Six impenetrable particles of unequal masses

Point particles of masses 1, 6, 3, 1, 1 and 6 keep that order in a hard box of length 1. H = −Σ(1/mᵢ)∂ᵢ², and ψ vanishes at every contact, so this is a billiard in a 6-simplex. Bound its ground energy E, in units of π².

Bounds are rounded outwards (lower ones down, upper ones up). Percentages come from the printed bounds.

Equal masses m are free fermions with E = 91/m, and adding mass lowers E, so 91/6 ≤ E ≤ 91.

Let s₀, …, s₆ be the gaps. Their product φ is positive, and its local energy Hφ/φ, whose minimum is a lower bound (Barta), is 2/(s₀s₁) + 1/(3s₁s₂) + 2/(3s₂s₃) + 2/(s₃s₄) + 2/(s₄s₅) + 1/(3s₅s₆). Apply AM–GM with the weights (8, 2, 4, 6, 6, 3)/29. The resulting monomial is least at s = (8, 10, 6, 10, 12, 9, 3)/58, so π²E ≥ 8×29³/(3³·6¹⁸·8¹⁶·9⁹·10²⁰·12¹⁸·18³)^(1/29), or E ≥ 30.19.

Dropping the kinetic energy of every (k + 1)-th particle turns it into a wall that may stand anywhere. A block between walls costs e/length², and by Hölder the blocks together cost at least (Σ∛e)³. Unequal blocks are triangles and tetrahedra, certified by finite elements. Their e and all cube roots are rounded down.

k | frozen particles | blocks' masses and e | cost
1 | 1, 3, 5 | (6) 1/6; (1) 1; (6) 1/6 | (0.550 + 1 + 0.550)³ ≥ 9.261
1 | 2, 4, 6 | (1) 1; (3) 1/3; (1) 1 | (1 + 0.693 + 1)³ ≥ 19.53
2 | 1, 4 | (6, 3) 1.214; (1, 6) 2.475 | (1.066 + 1.352)³ ≥ 14.13
2 | 2, 5 | (1) 1; (3, 1) 3.111; (6) 1/6 | (1 + 1.459 + 0.550)³ ≥ 27.24
2 | 3, 6 | (1, 6) 2.475; (1, 1) 5 | (1.352 + 1.709)³ ≥ 28.68
3 | 1, 5 | (6, 3, 1) 6.090; (6) 1/6 | (1.826 + 0.550)³ ≥ 13.41
3 | 2, 6 | (1) 1; (3, 1, 1) 10.12 | (1 + 2.163)³ ≥ 31.64
3 | 3 | (1, 6) 2.475; (1, 1, 6) 8.718 | (1.352 + 2.058)³ ≥ 39.65
3 | 4 | (1, 6, 3) 6.416; (1, 6) 2.475 | (1.858 + 1.352)³ ≥ 33.07

Each particle moves in k of its k + 1 rows, so E ≥ 9.261 + 19.53 ≥ 28.79, E ≥ (14.13 + 27.24 + 28.68)/2 ≥ 35.02 and E ≥ (13.41 + 31.64 + 39.65 + 33.07)/3 ≥ 39.25. From above, try Πsᵃ, with a power a for each gap.

gap | adjacent Σ1/m | a | Σ(1/m)/(2a − 1) | mean s
s₀ | 1 | 3/2 | 1/2 | 4/27 = 0.148
s₁ | 1 + 1/6 = 7/6 | 3/2 | 7/12 | 4/27 = 0.148
s₂ | 1/6 + 1/3 = 1/2 | 5/4 | 1/3 | 3.5/27 = 0.130
s₃ | 1/3 + 1 = 4/3 | 3/2 | 2/3 | 4/27 = 0.148
s₄ | 1 + 1 = 2 | 7/4 | 4/5 | 4.5/27 = 0.167
s₅ | 1 + 1/6 = 7/6 | 3/2 | 7/12 | 4/27 = 0.148
s₆ | 1/6 | 1 | 1/6 | 3/27 = 0.111

With Σ(2a + 1) = 27 and the fourth column's sum, Dirichlet's integral gives π²E ≤ 26×25×(109/30)/4. A polynomial factor improves on it:

degree | terms | E ≤ | excess over 39.65 | time
0 | 1 | 59.83 | 51% | 3 ms
1 | 7 | 57.36 | 45% | 4 ms
2 | 28 | 53.39 | 35% | 7 ms
3 | 84 | 52.00 | 31% | 9 ms

So 39.65 ≤ E ≤ 52.00, where the lower bound is the cost of freezing particle 3, since each row is a bound by itself. The last trial state has the mean gaps (0.142, 0.150, 0.119, 0.162, 0.185, 0.156, 0.086).